Do the charges −1, −1 and 3/2 bind at masses 1, 1 and 1/4?

In the 3D continuum (ħ = 1), three particles with masses 1, 1 and 1/4 and charges −1, −1 and 3/2 have
H = p₁²/2 + p₂²/2 + 2p₃² + 1/r₁₂ − 3/(2r₁₃) − 3/(2r₂₃).
E is the bottom of the spectrum at zero total momentum, with no exchange symmetry imposed.

Final and intermediate bounds are rounded outwards (lower ones down, upper ones up), with their coefficients rounded in the safe direction. Percentages come from the printed numbers.

1. The threshold. The atom 13 has reduced mass 0.2 and energy −0.225, so binding means E < −0.225. Far away, particle 2 feels −1/(2r), which guarantees some binding but not how much.

2. One exponential. Any state's mean energy bounds E from above. Put r₁₂ = x + y, r₁₃ = x + z, r₂₃ = y + z, with volume r₁₂r₁₃r₂₃ dx dy dz. For the weight exp(−αx − βy − γz), let Π = αβγ. In units of 1/Π³, the overlap (the integral of 1) is 2(α + β + γ)(αβ + αγ + βγ) − 4Π, and the integral of 1/r₁₂ is 2α²β² + (α + β + γ)Π. By parts, ψ = e^(−F) has ⟨p²⟩ = ⟨∇²F⟩/2. Between two exponentials with exponents a, b and a′, b′ at a particle, its p² gives (a + b)(a′ + b′) − (ab′ + a′b)(1 − cos θ), with θ the angle there, and the integral of 1 − cos θ₁ is 4α²(β + γ). Take ψ = exp(−r₁₂/2 − 2r₁₃ − 2r₂₃).
ψ² has (α, β, γ) = (5, 5, 8), Π = 200 and overlap 2·18·105 − 4·200 = 2980. 1/r₁₂ gives 2·25² + 3600 = 4850, 1/r₁₃ gives 2·40² + 3600 = 6800 and 1/r₂₃ gives 2·40² + 3600 = 6800.
Then p₁² gives (1/2)·4850 + 2·6800 = 16025, p₂² gives (1/2)·4850 + 2·6800 = 16025 and p₃² gives 2·6800 + 2·6800 = 27200. The kinetic energy is (1/2)·16025 + (1/2)·16025 + 2·27200 = 70425 and the net attraction is −4850 + (3/2)·6800 + (3/2)·6800 = 15550.
Multiplying the exponents by λ gives ⟨H⟩ ≤ 23.6326λ² − 5.21812λ. At λ ≈ 0.1104, E ≤ −5.21812²/(4·23.6326) ≤ −0.28804. That is 28.0% below −0.225.

3. Two exponentials. Take ψ = φ + χ, with φ = exp(−r₁₂ − 6r₁₃ − 2r₂₃) and χ = exp(−r₁₂ − 2r₁₃ − 6r₂₃).
φ² has (α, β, γ) = (14, 6, 16), Π = 1344 and overlap 2·36·404 − 4·1344 = 23712. 1/r₁₂ gives 2·84² + 48384 = 62496, 1/r₁₃ gives 2·224² + 48384 = 148736 and 1/r₂₃ gives 2·96² + 48384 = 66816.
Then p₁² gives 62496 + 6·148736 = 954912, p₂² gives 62496 + 2·66816 = 196128 and p₃² gives 6·148736 + 2·66816 = 1026048. The kinetic energy is (1/2)·954912 + (1/2)·196128 + 2·1026048 = 2627616 and the net attraction is −62496 + (3/2)·148736 + (3/2)·66816 = 260832.
φχ has (α, β, γ) = (10, 10, 16), Π = 1600 and overlap 2·36·420 − 4·1600 = 23840. 1/r₁₂ gives 2·100² + 57600 = 77600, 1/r₁₃ gives 2·160² + 57600 = 108800 and 1/r₂₃ gives 2·160² + 57600 = 108800. The three 1 − cos θ give 10400, 10400 and 20480.
Then p₁² gives 21·23840 − 8·10400 = 417440, p₂² gives 21·23840 − 8·10400 = 417440 and p₃² gives 64·23840 − 40·20480 = 706560. The kinetic energy is (1/2)·417440 + (1/2)·417440 + 2·706560 = 1830560 and the net attraction is −77600 + (3/2)·108800 + (3/2)·108800 = 248800.
χ² mirrors φ², so φχ counts with the relative weight (21/25)³ = 0.592704. The sums are about 37842.1 for the norm, 3712600 for the kinetic energy and 408297 for the attraction.
Multiplying the exponents by λ gives ⟨H⟩ ≤ 98.1077λ² − 10.7894λ. At λ ≈ 0.05499, E ≤ −10.7894²/(4·98.1077) ≤ −0.29664.

Result: E ≤ −0.29664. The system is bound by at least 0.29664 − 0.225 = 0.07164, or about 31.8% of the atom's binding energy. A large basis gives −0.30876 (uncertified), so the proof finds about 86% of the binding.
Step 3's state has ⟨1/r₁₂⟩ ≤ 0.158, ⟨1/r₁₃⟩ ≈ 0.250 and ⟨1/r₂₃⟩ ≈ 0.250. So it stays below −0.225 while the coefficient of 1/r₁₂ is under 1 + 0.07164/0.158 ≥ 1.45.

Second case. Three particles with masses 1, 1/4 and 1 and charges −1, −3/2 and 1.05 have
H = p₁²/2 + 2p₂² + p₃²/2 + 3/(2r₁₂) − 1.05/r₁₃ − 1.575/r₂₃.

1. The threshold. The atom 13 has reduced mass 1/2 and energy −0.275625 and the atom 23 has reduced mass 0.2 and energy −0.2480625, so binding means E < −0.275625. Far away, particle 2 feels −0.075/r, which guarantees some binding but not how much.

2. One exponential. Take ψ = exp(−13r₁₃/2 − r₂₃/2).
ψ² has (α, β, γ) = (13, 1, 14), Π = 182 and overlap 2·28·209 − 4·182 = 10976. 1/r₁₂ gives 2·13² + 5096 = 5434, 1/r₁₃ gives 2·182² + 5096 = 71344 and 1/r₂₃ gives 2·14² + 5096 = 5488.
Then p₁² gives (13/2)·71344 = 463736, p₂² gives (1/2)·5488 = 2744 and p₃² gives (13/2)·71344 + (1/2)·5488 = 466480. The kinetic energy is (1/2)·463736 + 2·2744 + (1/2)·466480 = 470596 and the net attraction is −(3/2)·5434 + 1.05·71344 + 1.575·5488 = 75403.8.
Multiplying the exponents by λ gives ⟨H⟩ ≤ 42.875λ² − 6.86987λ. At λ ≈ 0.08012, E ≤ −6.86987²/(4·42.875) ≤ −0.27519. That is 0.16% above −0.275625.

3. Two exponentials. Take ψ = φ + χ/2, with φ = exp(−13r₁₃ − r₂₃) and χ = exp(r₁₂ − 6r₁₃ − 9r₂₃).
φ² has (α, β, γ) = (26, 2, 28), Π = 1456 and overlap 2·56·836 − 4·1456 = 87808. 1/r₁₂ gives 2·52² + 81536 = 86944, 1/r₁₃ gives 2·728² + 81536 = 1141504 and 1/r₂₃ gives 2·56² + 81536 = 87808.
Then p₁² gives 13·1141504 = 14839552, p₂² gives 87808 and p₃² gives 13·1141504 + 87808 = 14927360. The kinetic energy is (1/2)·14839552 + 2·87808 + (1/2)·14927360 = 15059072 and the net attraction is −(3/2)·86944 + 1.05·1141504 + 1.575·87808 = 1206460.8.
φχ has (α, β, γ) = (18, 9, 29), Π = 4698 and overlap 2·56·945 − 4·4698 = 87048. 1/r₁₂ gives 2·162² + 263088 = 315576, 1/r₁₃ gives 2·522² + 263088 = 808056 and 1/r₂₃ gives 2·261² + 263088 = 399330. The three 1 − cos θ give 49248, 15228 and 90828.
Then p₁² gives 65·87048 + 13·49248 = 6298344, p₂² gives 8·87048 + 15228 = 711612 and p₃² gives 210·87048 − 123·90828 = 7108236. The kinetic energy is (1/2)·6298344 + 2·711612 + (1/2)·7108236 = 8126514 and the net attraction is −(3/2)·315576 + 1.05·808056 + 1.575·399330 = 1004039.55.
χ² has (α, β, γ) = (10, 16, 30), Π = 4800 and overlap 2·56·940 − 4·4800 = 86080. 1/r₁₂ gives 2·160² + 268800 = 320000, 1/r₁₃ gives 2·300² + 268800 = 448800 and 1/r₂₃ gives 2·480² + 268800 = 729600.
Then p₁² gives −320000 + 6·448800 = 2372800, p₂² gives −320000 + 9·729600 = 6246400 and p₃² gives 6·448800 + 9·729600 = 9259200. The kinetic energy is (1/2)·2372800 + 2·6246400 + (1/2)·9259200 = 18308800 and the net attraction is −(3/2)·320000 + 1.05·448800 + 1.575·729600 = 1140360.
Relative to φ², the other two have the weights (728/2349)³ ≈ 0.02976769 and (1/4)·(91/300)³ ≈ 0.006977509. The sums are about 90999.8 for the norm, 15428700 for the kinetic energy and 1244310 for the attraction.
Multiplying the exponents by λ gives ⟨H⟩ ≤ 169.547λ² − 13.6737λ. At λ ≈ 0.04032, E ≤ −13.6737²/(4·169.547) ≤ −0.27569.

Result: E ≤ −0.27569. The system is bound by at least 0.27569 − 0.275625 = 0.000065, or about 0.024% of the atom's binding energy, which step 2's state missed. A large basis gives −0.27664 (uncertified), so the proof finds about 6.4% of the binding.
Step 3's state has ⟨1/r₁₂⟩ ≤ 0.0437, ⟨1/r₁₃⟩ ≈ 0.518 and ⟨1/r₂₃⟩ ≈ 0.0464. So it stays below −0.275625 while the coefficient of 1/r₁₂ is under 3/2 + 0.000065/0.0437 ≥ 1.5014.